The lowest ¹S° level of Ni²⁴⁺, by a homotopy in the repulsion

Ni²⁴⁺ has four electrons around a clamped point nucleus of charge Z = 28. In the continuum, H = Σᵢ(pᵢ²/2 − 28/rᵢ) + Σᵢ<ⱼ 1/rᵢⱼ hartree. The sector ¹S° has spin 0, L = 0 and odd parity, with multiplets at E₁ ≤ E₂ ≤ …. Enclose E₁, starting from the fact that E₃ and the levels below it are at least what they would be without repulsion.

Bounds on energies are rounded outwards (lower ones down, upper ones up). Gaps and distances come from the printed numbers.

In lengths 1/Z, H/Z² = H₀ + λV, where H₀ is hydrogenic, V is the repulsion and λ = 1/Z. As V ≥ 0, each level eₖ(λ) rises with λ, so a lower bound proved at one λ holds at all larger ones. Near λ = 0:
k | configuration | eₖ(0) | slope
1 | 1s2p²3p | −29/36 ≥ −0.80556 | 0.9409
2 | 1s2p²4p | −25/32 ≥ −0.78125 | 0.8311
3 | 1s2p²5p | −77/100 ≥ −0.77000 | 0.7753

Temple's inequality needs a lower bound on e₂ above the trial energy. To first order, e₁ passes e₂(0) at Z = 0.9409/0.02431 = 38.7. So we start higher, from ρ = e₃(0), and raise λ, if there's room, until the level beneath has nearly reached ρ. The Lehmann–Goerisch method, in ball arithmetic, then bounds all levels under ρ from below, and the best bound so far on the top one is the next ρ. The trial functions are sums of Gaussians exp(−Σ aᵢⱼ rᵢ·rⱼ) times u·(v × w), with u, v and w linear in the rᵢ, projected on ¹S°.

1. λ = 0.0118, with ρ = −0.77000 ≤ e₃. First order would put e₂ at −0.7714. With 280 Gaussians (490 s) the Ritz values are −0.79455 and −0.77153, and the lower bounds −0.79461 and −0.77250. The top Ritz value is 0.00153 below ρ, and the new bound on e₂ is 0.00097 below that.

So E₂ ≥ −0.77250Z² for every Z ≤ 84.7. The chain has kept 78% of the distance from e₂(0) to e₃(0). With this ρ, one vector of 240 Gaussians, reoptimized for each Z, gives the following, where gaps are relative to the upper bound's rise above e₁(0).
Z | e₁ ≤ | distance below ρ | e₁ ≥ | gap
28 (Ni²⁴⁺) | −0.772933 | 0.000433 | −0.773770 | 2.6%
29 (Cu²⁵⁺) | −0.774026 | 0.001526 | −0.774270 | 0.77%
30 (Zn²⁶⁺) | −0.775047 | 0.002547 | −0.775186 | 0.46%
32 (Ge²⁸⁺) | −0.776904 | 0.004404 | −0.776982 | 0.27%

For Z = 28, multiplying by 784 gives −606.636 ≤ E₁ ≤ −605.979 and E₂ − E₁ ≥ 0.33. The bare e₂(0) would have been 0.0083 too low. No such chain can start above H₀'s continuum, which is no higher than −3/4 in this sector. To first order e₁ gets there at Z = 17.